Two strictly correlated electrons in a dome-shaped cloud with a Gaussian core

In continuous three-dimensional space, two electrons have a density ρ that is the sum of a part ∝ exp(−r²), holding 0.8, and a part ∝ (1 − r²/100) for r < 10, holding 1.2. Pairs at distance d repel with w = 1/d. V is the least mean repulsion of any plan, a joint distribution of the two positions with density ρ.

Bounds on the repulsion are rounded outwards (lower ones down, upper ones up). Gaps come from the printed numbers.

The distance is at most r₁ + r₂, with equality on opposite sides of the centre. Its mean is therefore at most ∫rρ ≈ 0.8·1.128 + 1.2·6.25 ≈ 8.402, and as w is falling and convex, V ≥ w(∫rρ) ≥ 0.119. Placing the second electron at −r₁ gives V ≤ ∫ρ/(4r) ≤ 0.282. Convexity also makes it best to match small radii with large ones, since swapping partners brings two distances closer together whenever one pair has both larger radii. With N(r) the mean number within r, the optimal plan has N(r₁) = t and N(r₂) = 2 − t, for t uniform in (0, 1). The two radii meet at r = 4.21.

To bound its energy, cut t into K equal slices. Since w is convex, a pair's mean repulsion in a slice is at least w at its mean distance (Jensen), and at most the chord of w there, drawn across all distances that the positions' ranges allow (w at the least, if they are unbounded). For K = 5, with the chords from unrounded radii:
t | inner radius | outer radius | mean distance | repulsion ≥ | ≤
0 to 0.2 | 0 to 0.776 | 8.27 to ∞ | 0.558 + 8.89 | 0.1058 | 0.1210
0.2 to 0.4 | 0.776 to 1.08 | 7.33 to 8.27 | 0.93161 + 7.7867 | 0.1147 | 0.1153
0.4 to 0.6 | 1.08 to 1.42 | 6.43 to 7.33 | 1.24 + 6.88 | 0.1231 | 0.1239
0.6 to 0.8 | 1.42 to 2.09 | 5.45 to 6.43 | 1.681 + 5.955 | 0.1309 | 0.1325
0.8 to 1 | 2.09 to 4.21 | 4.21 to 5.45 | 3.22 + 4.87 | 0.1236 | 0.1295

Averaging over the slices, with the last upper bound standing for V in gap/V:
K | V ≥ | V ≤ | gap/V | time
1 | 0.119 | 0.238 | 99.39% | 0.01 s
2 | 0.1194 | 0.1443 | 21% | <0.01 s
5 | 0.11962 | 0.12444 | 4.0% | 0.01 s
20 | 0.11972 | 0.12018 | 0.38% | 0.04 s
100 | 0.119726 | 0.119764 | 0.032% | 0.2 s
500 | 0.1197264 | 0.1197300 | 0.0030% | 0.8 s

The dual certificate is the Kantorovich potential u, with u′(r) = w′(r + f), where f is the partner's radius, and u(∞) = 0. Then u(r₁) + u(r₂) − w(d) is greatest on the plan, where it equals 0.242, so V = ∫ρu − 0.242. Uncertified values:
r | N(r) | f | w(r + f) | u(r) | u(f)
0.26 | 0.010 | 9.65 | 0.101 | 0.240 | 0.103
0.45 | 0.049 | 9.21 | 0.104 | 0.238 | 0.108
0.69 | 0.151 | 8.53 | 0.108 | 0.235 | 0.116
0.93 | 0.298 | 7.79 | 0.115 | 0.232 | 0.125
1.2 | 0.477 | 6.99 | 0.122 | 0.228 | 0.136
1.4 | 0.592 | 6.47 | 0.127 | 0.225 | 0.144
1.8 | 0.745 | 5.74 | 0.133 | 0.218 | 0.157
3.3 | 0.901 | 4.88 | 0.122 | 0.194 | 0.171
4.6 | 1.055 | 3.75 | 0.120 | 0.175 | 0.187
6 | 1.308 | 1.63 | 0.131 | 0.152 | 0.221
7.3 | 1.594 | 1.09 | 0.119 | 0.132 | 0.230
8.5 | 1.844 | 0.700 | 0.109 | 0.116 | 0.235